NH⁷⁺ at a bond length of 0.3: a moment bootstrap for the energy, and which identities to add

An electron moves around two fixed nuclei on the z axis: A, of charge 7, at z = −0.15, and B, of charge 1, at z = 0.15. Its distances are a from A and b from B. E is the ground-state energy. In atomic units, without the constant Coulomb energy between A and B,
  H = −∇²/2 + V, with V = −7/a − 1/b.
A large variational calculation gives E ≈ −27.7455 (computed), and the continuum starts at 0. The task is to prove a lower bound without a basis set.

Use the prolate spheroidal coordinates λ = 10(a + b)/3 and μ = 10(a − b)/3, and let p = λ² − μ², so that λ ≥ 1, −1 ≤ μ ≤ 1 and V = 40μ/p − 160λ/(3p). The lowest state is unique and has no nodes, so it is a function of λ and μ. With Δ = ∇²,
  |∇λ|² = 400(λ² − 1)/(9p), |∇μ|² = 400(1 − μ²)/(9p), ∇λ·∇μ = 0, Δλ = 800λ/(9p), Δμ = −800μ/(9p).

Let ψ be the lowest state, ⟨X⟩ the mean of X with weight |ψ|², and g = ∇ ln ψ. For any function f, ⟨f(H − E)⟩ = 0, which after integrating by parts reads
  ⟨f|g|²/2 + f(V − E) − Δf/4⟩ = 0.
For any vector field Y, integrating by parts gives
  ⟨Y·g + div Y/2⟩ = 0,
where div(h∇v) = ∇h·∇v + hΔv. Here Y and ∇f must stay bounded near the charges, have no jumps, and grow at most like a power, so that no boundary term is left. The bootstrap keeps a few of these identities, forgets that they come from a wave function, and allows any probability distribution of the configuration and of g that satisfies them. The bound is the lowest energy of any allowed distribution. An identity that this distribution already satisfies can't improve it alone. One that it violates may not either, if other distributions tie with it. To prove a bound, add the identities with multipliers, so that f and Y become sums. Completing the square in g gives
  ⟨f(V − E) − Δf/4 + div Y/2 − |Y|²/(2f)⟩ ≤ 0, provided that f ≥ 0.
So if the function in these brackets is nowhere negative with E₀ in place of E, then (E − E₀)⟨f⟩ ≥ 0, and E ≥ E₀. “Proved” means that this was verified rigorously for all configurations by Bernstein subdivision. Proved bounds are rounded down, and the gaps and their percentages come from the bounds and E as printed. Limits are for ε → 0⁺, and a vanishing probability can still add to a mean that is large there. The distributions are rounded, so they meet even the kept identities only to within about 3% of their terms.

Each round scans a list of 28 simple identities for single additions, taking each f with its matching Y. It also looks for groups, by adding all the identities up to some degree and, if they gain, dropping the least useful in turn. It sets aside additions that gain too little, are numerically doubtful, or would bring more than 6 new identities or 17 in all. Of the rest it keeps the one with the largest estimate of ln(old gap/new gap)/(n + 1), even if another has a better bound. Here n is the number of identities added, and the gap is to the computed E. Any other additions shown are picked afterwards, and only if their bounds are worse and don't nearly tie. The tests on the distributions also come afterwards, and play no part in the choice.

Start with (1) and (2):
  (1) f = 1: ⟨|g|²⟩/2 + 40⟨μ/p⟩ − 160⟨λ/p⟩/3 − E = 0.
  (2) Y = ∇λ: ⟨∇λ·g⟩ + 400⟨λ/p⟩/9 = 0.
With f = 1 and Y = 2.1∇λ, E ≥ −98 is proved, which leaves a gap of 70 to the computed E.
The allowed distribution with the lowest energy is about this one (computed), which no wave function has:
  probability 1 at λ = 1/ε + 1, μ = 0 (far away, in the midplane), with g = −2.1∇λ
  probability 4.2ε at λ = 1, μ = ε − 1 (at A), with g = −2.1∇λ

Round 1. Some of the candidate identities, tested on this distribution with E = −98:
  (3) Y = ∇μ: ⟨∇μ·g⟩ − 400⟨μ/p⟩/9 = 0.
    Here the left side is 0 + 93.3 ≈ 93.3.
  (4) Y = μ∇μ: ⟨μ∇μ·g⟩ + 200⟨1/p⟩/9 − 200⟨μ²/p⟩/3 = 0.
    Here the left side is 0 + 47 − 140 ≈ −93.
  (5) Y = μ∇λ: ⟨μ∇λ·g⟩ + 400⟨λμ/p⟩/9 = 0.
    Here the left side is 0 − 93.3 ≈ −93.3.
  (6) Y = λ∇μ: ⟨λ∇μ·g⟩ − 400⟨λμ/p⟩/9 = 0.
    Here the left side is 0 + 93.3 ≈ 93.3.
Adding identities to those kept so far would give (computed):
  (3) and (4): E ≥ −28.4
  (4): E ≥ −37.2
  (5): no gain (meaning under about 1% of what is left to gain)
  (6): E ≥ −50.0
  (3): E ≥ −32.0
Keep (3) and (4). With f = 1 and Y = 1.1∇λ + (0.91 − 0.12μ)∇μ, E ≥ −28.36 is proved, which leaves a gap of 0.61.
The allowed distribution with the lowest energy is about this one (computed), which no wave function has:
  probability 0.9 at λ = 1.55, μ = −0.69 (0.13 from A), with g = −1.1∇λ − 0.993∇μ
  probability 0.1 at λ = 1.55, μ = 1 (on the axis, 0.083 from B), with g = −1.1∇λ − 0.79∇μ

Round 2. Some of the candidate identities, tested on this distribution with E = −28.36:
  (7) Y = μ²∇μ: ⟨μ²∇μ·g⟩ + 400⟨μ/p⟩/9 − 800⟨μ³/p⟩/9 = 0.
    Here the left side is −5.1 − 11.2 + 7.3 ≈ −9.0.
  (5) as above.
    Here the left side is 17.2 − 17.3 ≈ −0.1.
  (8) f = λ: ⟨λ|g|²⟩/2 − 200⟨λ/p⟩/9 − 160⟨λ²/p⟩/3 + 40⟨λμ/p⟩ − E⟨λ⟩ = 0.
    Here the left side is 39.8 − 18.5 − 69.0 − 15.6 + 44.0 ≈ −19.3.
  (9) Y = λ∇λ: ⟨λ∇λ·g⟩ + 200⟨λ²/p⟩/3 − 200⟨1/p⟩/9 = 0.
    Here the left side is −57.2 + 86.2 − 12.0 ≈ 17.0.
Adding identities to those kept so far would give (computed):
  (7): E ≥ −28.00
  (5): no gain
  (8) and (9): no gain
Keep (7). With f = 1 and Y = 1.09∇λ + (0.942 − 0.12μ − 0.042μ²)∇μ, E ≥ −28.01 is proved, which leaves a gap of 0.26.
The allowed distribution with the lowest energy is about this one (computed), which no wave function has:
  probability 0.73 at λ = 1.56, μ = −0.41 (0.17 from A), with g = −1.09∇λ − 0.984∇μ
  probability 0.23 at λ = 1.56, μ = −1 (on the axis, 0.084 from A), with g = −1.09∇λ − 1.02∇μ
  probability 0.04 at λ = 1.56, μ = 1 (on the axis, 0.084 from B), with g = −1.09∇λ − 0.78∇μ

Round 3. Some of the candidate identities, tested on this distribution with E = −28.01:
  (8) as above.
    Here the left side is 39.1 − 17.7 − 66.3 − 16.5 + 43.7 ≈ −17.7.
  (9) as above.
    Here the left side is −55.3 + 82.8 − 11.3 ≈ 16.2.
  (10) f = λ³: ⟨λ³|g|²⟩/2 + 200⟨λ/p⟩/3 − 400⟨λ³/p⟩/3 − 160⟨λ⁴/p⟩/3 + 40⟨λ³μ/p⟩ − E⟨λ³⟩ = 0.
    Here the left side is 95 + 53 − 258 − 161 − 40 + 106 ≈ −205.
  (11) Y = λ³∇λ: ⟨λ³∇λ·g⟩ + 1000⟨λ⁴/p⟩/9 − 200⟨λ²/p⟩/3 = 0.
    Here the left side is −135 + 336 − 83 ≈ 118.
  (12) f = μ²: ⟨μ²|g|²⟩/2 − 200⟨1/p⟩/9 + 200⟨μ²/p⟩/3 − 160⟨λμ²/p⟩/3 + 40⟨μ³/p⟩ − E⟨μ²⟩ = 0.
    Here the left side is 10.1 − 11.3 + 16.2 − 20.2 − 6.2 + 11.0 ≈ −0.4.
  (13) Y = μ²∇λ: ⟨μ²∇λ·g⟩ + 400⟨λμ²/p⟩/9 = 0.
    Here the left side is −16.8 + 16.8 ≈ 0.0.
  (5) as above.
    Here the left side is 18.4 − 18.3 ≈ 0.1.
  (14) f = λ²: ⟨λ²|g|²⟩/2 + 200⟨1/p⟩/9 − 200⟨λ²/p⟩/3 − 160⟨λ³/p⟩/3 + 40⟨λ²μ/p⟩ − E⟨λ²⟩ = 0.
    Here the left side is 61 + 11 − 83 − 103 − 26 + 68 ≈ −72.
Adding identities to those kept so far would give (computed):
  (8) and (9): no gain
  (10) and (11): no gain
  (12) and (13): E ≥ −27.967
  (5): no gain
  (9), (12), (13) and (14): E ≥ −27.807
Keep (9), (12), (13) and (14). Leaving one of them out would give, for example (computed):
  (9), (12) and (14) alone: E ≥ −27.842
  (9), (13) and (14) alone: E ≥ −27.840
With f = 1 + 0.0025λ² − 0.114μ² and Y = (1.0698 + 0.021λ − 0.13μ²)∇λ + (0.9547 − 0.223μ − 0.155μ²)∇μ, E ≥ −27.81 is proved, which leaves a gap of 0.065.
The allowed distribution with the lowest energy is about this one (computed), which no wave function has:
  probability 0.565 at λ = 1.4, μ = −0.43 (0.15 from A), with g = −1.09∇λ − 1.04∇μ
  probability 0.2 at λ = 2.9, μ = −0.54 (0.35 from A), with g = −1.11∇λ − 1.04∇μ
  probability 0.12 at λ = 3, μ = −1 (on the axis, 0.30 from A), with g = −1.1∇λ − 1.13∇μ
  probability 0.11 at λ = 1.3, μ = −1 (on the axis, 0.045 from A), with g = −1.09∇λ − 1.15∇μ
  probability 0.005 at λ = 1, μ = 0.92 (between A and B, 0.012 from B), with g = −1.08∇λ − 0.682∇μ

Round 4. Some of the candidate identities, tested on this distribution with E = −27.81:
  (15) Y = μ³∇μ: ⟨μ³∇μ·g⟩ + 200⟨μ²/p⟩/3 − 1000⟨μ⁴/p⟩/9 = 0.
    Here the left side is 1.0 + 17.9 − 23.4 ≈ −4.5.
  (16) f = μ: ⟨μ|g|²⟩/2 + 200⟨μ/p⟩/9 − 160⟨λμ/p⟩/3 + 40⟨μ²/p⟩ − E⟨μ⟩ = 0.
    Here the left side is −15.2 − 6.5 + 24.1 + 10.7 − 16.0 ≈ −2.9.
  (5) as above.
    Here the left side is 22.4 − 20.1 ≈ 2.3.
  (17) f = λμ: ⟨λμ|g|²⟩/2 + 40⟨λμ²/p⟩ − 160⟨λ²μ/p⟩/3 − E⟨λμ⟩ = 0.
    Here the left side is −30.5 + 15.3 + 40.2 − 32.0 ≈ −7.0.
  (18) Y = λμ∇λ: ⟨λμ∇λ·g⟩ + 200⟨λ²μ/p⟩/3 − 200⟨μ/p⟩/9 = 0.
    Here the left side is 47.5 − 50.3 + 6.5 ≈ 3.7.
Adding identities to those kept so far would give (computed):
  (15): E ≥ −27.775
  (5) and (16): E ≥ −27.783
  (17) and (18): E ≥ −27.800
Keep (15). With f = 1 + 0.0026λ² − 0.0316μ² and Y = (1.06757 + 0.022λ − 0.04μ²)∇λ + (0.9552 − 0.14μ − 0.0804μ² − 0.011μ³)∇μ, E ≥ −27.776 is proved, which leaves a gap of 0.031.
The allowed distribution with the lowest energy is about this one (computed), which no wave function has:
  probability 0.38 at λ = 1.39, μ = −0.84 (0.083 from A), with g = −1.09∇λ − 1.04∇μ
  probability 0.33 at λ = 2.93, μ = −0.65 (0.34 from A), with g = −1.11∇λ − 1.01∇μ
  probability 0.29 at λ = 1.3, μ = −0.07 (0.18 from A), with g = −1.09∇λ − 0.961∇μ

Round 5. Some of the candidate identities, tested on this distribution with E = −27.776:
  (19) Y = λμ∇μ: ⟨λμ∇μ·g⟩ + 200⟨λ/p⟩/9 − 200⟨λμ²/p⟩/3 = 0.
    Here the left side is 7.6 + 17.2 − 23.7 ≈ 1.1.
  (20) Y = λ²∇μ: ⟨λ²∇μ·g⟩ − 400⟨λ²μ/p⟩/9 = 0.
    Here the left side is −29.5 + 33.3 ≈ 3.8.
  (6) as above.
    Here the left side is −18.4 + 20.2 ≈ 1.8.
  (21) Y = λ²∇λ: ⟨λ²∇λ·g⟩ + 800⟨λ³/p⟩/9 − 400⟨λ/p⟩/9 = 0.
    Here the left side is −167 + 198 − 34 ≈ −3.
Adding identities to those kept so far would give (computed):
  (19): E ≥ −27.7733
  (20): E ≥ −27.7687
  (6): E ≥ −27.7715
  (21): E ≥ −27.7711
Keep (20). With f = 1 + 0.003λ² − 0.0267μ² and Y = (1.06392 + 0.024λ − 0.03μ²)∇λ + (0.95067 − 0.1336μ + 0.0027λ² − 0.0746μ² − 0.011μ³)∇μ, E ≥ −27.77 is proved, which leaves a gap of 0.025.
The allowed distribution with the lowest energy is about this one (computed), which no wave function has:
  probability 0.323 at λ = 1.31, μ = −0.83 (0.072 from A), with g = −1.09∇λ − 1.03∇μ
  probability 0.29 at λ = 1.34, μ = −0.08 (0.19 from A), with g = −1.09∇λ − 0.961∇μ
  probability 0.24 at λ = 2.8, μ = −0.84 (0.29 from A), with g = −1.1∇λ − 1.03∇μ
  probability 0.13 at λ = 2.76, μ = −0.07 (0.40 from A), with g = −1.1∇λ − 0.958∇μ
  probability 0.009 at λ = 1.3, μ = 1 (on the axis, 0.045 from B), with g = −1.09∇λ − 0.752∇μ
  probability 0.008 at λ = 2.8, μ = 1 (on the axis, 0.27 from B), with g = −1.1∇λ − 0.755∇μ

Round 6. Some of the candidate identities, tested on this distribution with E = −27.77:
  (19) as above.
    Here the left side is 6.8 + 17.6 − 24.8 ≈ −0.4.
  (22) f = μ³: ⟨μ³|g|²⟩/2 − 200⟨μ/p⟩/3 + 400⟨μ³/p⟩/3 − 160⟨λμ³/p⟩/3 + 40⟨μ⁴/p⟩ − E⟨μ³⟩ = 0.
    Here the left side is −8.1 + 19.3 − 24.7 + 14.5 + 7.2 − 8.6 ≈ −0.4.
  (23) Y = μ³∇λ: ⟨μ³∇λ·g⟩ + 400⟨λμ³/p⟩/9 = 0.
    Here the left side is 12.1 − 12.1 ≈ 0.0.
  (17) as above.
    Here the left side is −24.5 + 14.9 + 35.8 − 26.0 ≈ 0.2.
  (18) as above.
    Here the left side is 38.4 − 44.7 + 6.4 ≈ 0.1.
  (6) as above.
    Here the left side is −18.3 + 18.7 ≈ 0.4.
Adding identities to those kept so far would give (computed):
  (19): no gain
  (17) and (18): no gain
  (6): no gain
  (22) and (23): E ≥ −27.7645
Keep (22) and (23). Leaving one of them out would give, for example (computed):
  (22) alone: no gain
  (23) alone: no gain
With f = 1 + 0.003λ² − 0.0303μ² − 0.023μ³ and Y = (1.0639 + 0.024λ − 0.034μ² − 0.025μ³)∇λ + (0.9514 − 0.1358μ + 0.0026λ² − 0.1115μ² − 0.034μ³)∇μ, E ≥ −27.7652 is proved, which leaves a gap of 0.020.
One more round was tried, but did not end in a better proved bound.

With 13 identities, the gap is 0.028% of the first one, and 0.071% of the binding energy.